Handy–Bessis bounds for a superconducting island with Josephson energy −20 cos φ − 2 cos 2φ

A superconducting island has H = 4n² + V in units of its charging energy e²/2C, with V = −20 cos φ − 2 cos 2φ. The phase φ has period 2π, and n = −i d/dφ counts Cooper pairs, with no cut-off. V has a local minimum of −22.0 at φ = 0; a local maximum of 18.0 at φ = π. Bound the lowest level, E₀.

Bounds, including derived ones, are rounded outwards (lower ones down, upper ones up). Widths come from the printed numbers.

The lowest state has no node, so cₜ = ∫ψ cos tφ dφ are the moments of a positive measure. For a test function h, (H − E)h = R with
  R = −4h″ + (−20 cos φ − 2 cos 2φ − E)h.
At E = E₀, ∫Rψ dφ = 0. Taking h = cos tφ gives
  −cₜ₊₂ − 10cₜ₊₁ + [4t² − E]cₜ − 10cₜ₋₁ − cₜ₋₂ = 0
With c₀ = 1, in terms of E and c₁,
  c₂ = −0.5E − 10c₁
  c₃ = −10 + 5E + 103c₁ − Ec₁
  c₄ = 99 − 58E + 0.5E² − 1200c₁ + 20Ec₁
  c₅ = −1350 + 775E − 10E² + 15807c₁ − 339Ec₁ + E²c₁
  c₆ = 19936 − 11610.5E + 190E² − 0.5E³ − 235890c₁ + 5880Ec₁ − 30E²c₁

Their Toeplitz matrix must be positive. Where that fails, some h has R > 0, which the integral above forbids at E₀. At E = −17,
  h = 2 + cos 2φ
  h″ = −4 cos 2φ
  R = 33 − 50 cos φ + 29 cos 2φ − 10 cos 3φ − cos 4φ
R is positive, with minimum 1.0 at φ = 0. As h > 0 too, the local energy E + R/h exceeds E, and E₀ > −17 (Barta).
At E = −15.1,
  h = 27.6 + 34 cos φ + 16 cos 2φ + 3 cos 3φ + cos 4φ
  h″ = −34 cos φ − 64 cos 2φ − 27 cos 3φ − 16 cos 4φ
  R = 60.76 − 99.6 cos φ + 71.4 cos 2φ − 50.7 cos 3φ + 33.1 cos 4φ − 13 cos 5φ − cos 6φ
R is positive, with minimum 0.78 at φ ≈ ±0.936. Also h > 0, so E₀ > −15.1.
At E = −10,
  h = −0.3 − 2 cos φ − cos 2φ
  h″ = 2 cos φ + 4 cos 2φ
  R = 18 − 10 cos φ − 5.4 cos 2φ + 12 cos 3φ + cos 4φ
R is positive, with minimum 1.2 at φ ≈ ±0.858. Here h changes sign at φ ≈ ±1.29. Kept only where h < 0, so that hR < 0, the test function is a trial state of energy below E, so E₀ < −10.
At E = −14.85,
  h = −26.2 − 42 cos φ − 16 cos 2φ − 4 cos 3φ − cos 4φ
  h″ = 42 cos φ + 64 cos 2φ + 36 cos 3φ + 16 cos 4φ
  R = 46.93 − 61.7 cos φ + 19.8 cos 2φ + 8.6 cos 3φ − 22.85 cos 4φ + 14 cos 5φ + cos 6φ
R is positive, with minimum 1.0 at φ ≈ ±0.433. Here h changes sign at φ ≈ ±2.16, so E₀ < −14.85.
The table has the best bounds found as more moments are used, each with an exactly checked h. Diagonalization guides the search for E. The interval's width is relative to the first excitation energy, E₁ − E₀ ≈ 13.0.

moments up to | largest parity block | E₀ | width | seconds
harmonic 2 | 2 | [−22.1, 18.2] | 3.1 | 0.03
harmonic 4 | 3 | [−16.6, −11.2] | 0.42 | 0.04
harmonic 6 | 4 | [−15.08, −14.88] | 0.015 | 0.04
harmonic 8 | 5 | [−14.9907, −14.9877] | 2.3×10⁻⁴ | 0.05
harmonic 10 | 6 | [−14.989225, −14.989201] | 1.8×10⁻⁶ | 0.06
harmonic 12 | 7 | [−14.9892134, −14.9892132] | 1.5×10⁻⁸ | 0.09

Let E* be the lowest level for V = −20 cos φ − cos 2φ. With test functions h,
  R = −4h″ + (−20 cos φ − cos 2φ − E)h
  −0.5cₜ₊₂ − 10cₜ₊₁ + [4t² − E]cₜ − 10cₜ₋₁ − 0.5cₜ₋₂ = 0
  c₂ = −E − 20c₁
  c₃ = −20 + 20E + 407c₁ − 2Ec₁
  c₄ = 399 − 432E + 2E² − 8800c₁ + 80Ec₁
At E = −14.53,
  h = 37.5 + 49.6 cos φ + 20 cos 2φ + 4 cos 3φ + cos 4φ
  h″ = −49.6 cos φ − 80 cos 2φ − 36 cos 3φ − 16 cos 4φ
  R = 38.875 − 57.712 cos φ + 36.6 cos 2φ − 32.68 cos 3φ + 28.53 cos 4φ − 12 cos 5φ − 0.5 cos 6φ
R is positive, with minimum 0.76 at φ ≈ ±0.864. Also h > 0, so E* > −14.53.
At E = −14.36,
  h = −39.5 − 60 cos φ − 22 cos 2φ − 5 cos 3φ − cos 4φ
  h″ = 60 cos φ + 88 cos 2φ + 45 cos 3φ + 16 cos 4φ
  R = 43.78 − 59.1 cos φ + 22.08 cos 2φ + 8.2 cos 3φ − 17.36 cos 4φ + 12.5 cos 5φ + 0.5 cos 6φ
R is positive, with minimum 0.93 at φ ≈ ±0.551. Here h changes sign at φ ≈ ±2.32, so E* < −14.36.
Moments up to harmonic 12 put E* in [−14.4527077, −14.4527075], and E* − E₀ in [0.5365055, 0.5365059].